Vibrational levels v = 0 to 3 of ³⁷Cl¹⁹F⁺

The ²Π state of ³⁷Cl¹⁹F⁺, not rotating and with electron spin ignored, is modelled in cm⁻¹ on the whole line by

H = −6.502 d²/dx² + V, V = 32330y² + 1300y³ − 900y⁴ − 2200y⁵ + 1600y⁶, y = 1 − e⁻ˣ < 1.

Here x = 2.2(r − 1.539) for a bond length r in Å, and the reduced mass 12.549 u gives the kinetic coefficient K = 6.502. V was fitted to CCSD(T)/def2-TZVPP energies from 1.35 to 1.85 Å (rms error 3 cm⁻¹ about its unrounded minimum) and made to keep a single well outside that range; the rounded numbers define H.

Enclose the eigenvalues E₀ < … < E₃. Could a single Morse curve have these 4 levels? All claims are about this model, not about experiment.

Bounds, including derived ones and any figure marked "at least", are rounded outwards (lower ones down, upper ones up). Unless stated otherwise, widths and differences come from the printed numbers.

A lower bound on E₃ from a trial function needs one on E₄ first. The Morse curve M = 32000(y + 0.002)² − 9 lies under V, since V − M ≈ 8.872 − 128y + 330y² + 1300y³ − 900y⁴ − 2200y⁵ + 1600y⁶ is never negative for y ≤ 1 (Sturm's theorem). Its levels, 914.1052(v + ½) − 6.502(v + ½)² − 9, are lower bounds by the min–max principle: E₀ ≥ 446.4, E₁ ≥ 1347.5, E₂ ≥ 2235.6, E₃ ≥ 3110.7 and E₄ ≥ 3972.8.

As trial functions take φ_v = exp(−(70.02 − v)x − 70.45e⁻ˣ) L_v^(140.04 − 2v)(140.9e⁻ˣ), with L a Laguerre polynomial. They are the eigenfunctions of a Morse curve close to 32271(y + 0.000994)², and their mean energies ε and variances σ² are rational. Kato's inequalities, ε − σ²/(β − ε) ≤ E_v ≤ ε + σ²/(ε − α) for E_(v−1) ≤ α < ε < β ≤ E_(v+1), pass each level's best bound so far to its neighbour. Going down, the first step is 3130.9096 − 59.02/(3972.8 − 3130.9096) for E₃. Going up from E₀ ≤ 456.810, the first step is 1360.9832 + 22.52/904.1732 for E₁.

v | ε | σ² | lower | upper
0 | 456.8092 | 13.12 | 456.794 | 456.810
1 | 1360.9832 | 22.52 | 1360.957 | 1361.009
2 | 2252.3591 | 25.56 | 2252.330 | 2252.388
3 | 3130.9096 | 59.02 | 3130.839 | 3130.977

Lehmann's method uses all functions at once: if (H − λ)(H − 3972.8) is negative on a j-dimensional space, at least j levels lie between λ and 3972.8, and as at most 4 lie below that, E_(4−j) > λ. Take exp(−(67.02 + k)x − 70.45e⁻ˣ) for k = 0, …, N − 1, which span φ₀ to φ₃ at N = 4. With Ritz values from above, the widths, in parts per million of the fundamental (904.2 cm⁻¹), are as follows. The first row is the table above, and the others are taken before rounding. Only the first row's time includes optimizing the exponents.

functions | E₀ | E₁ | E₂ | E₃ | time
one each | 18 | 58 | 64 | 150 | 500 ms
N = 4 | 0.27 | 3.9 | 14 | 72 | 6 ms
N = 8 | <0.001 | <0.001 | 0.0049 | 0.49 | 10 ms
N = 12 | <0.001 | <0.001 | <0.001 | <0.001 | 10 ms

Combining the same 4 functions divides the width by 67 for E₀, and by 2.1 for E₃. For v = 1, ε is provably below E_v (by 0.0044), so the mean alone would have been a false upper bound. The best of these enclosures for ³⁷Cl¹⁹F⁺, rounded outwards, are:

v | E_v | E_v − 2E_(v−1) + E_(v−2)
0 | [456.79712, 456.79713] | –
1 | [1360.98758, 1360.98759] | –
2 | [2252.35329, 2252.35330] | [−12.82477, −12.82473]
3 | [3130.87784, 3130.87785] | [−12.84118, −12.84114]

A Morse spectrum has equal second differences, so these levels are not one. Extrapolating it from the lowest three gives 3E₂ − 3E₁ + E₀ for v = 3. That lies in [3130.89422, 3130.89429], and is too high by at least 0.016 cm⁻¹.

Gaps and ratios use the printed bounds unless stated. Intermediate decimals and uncertified values are each rounded from full precision.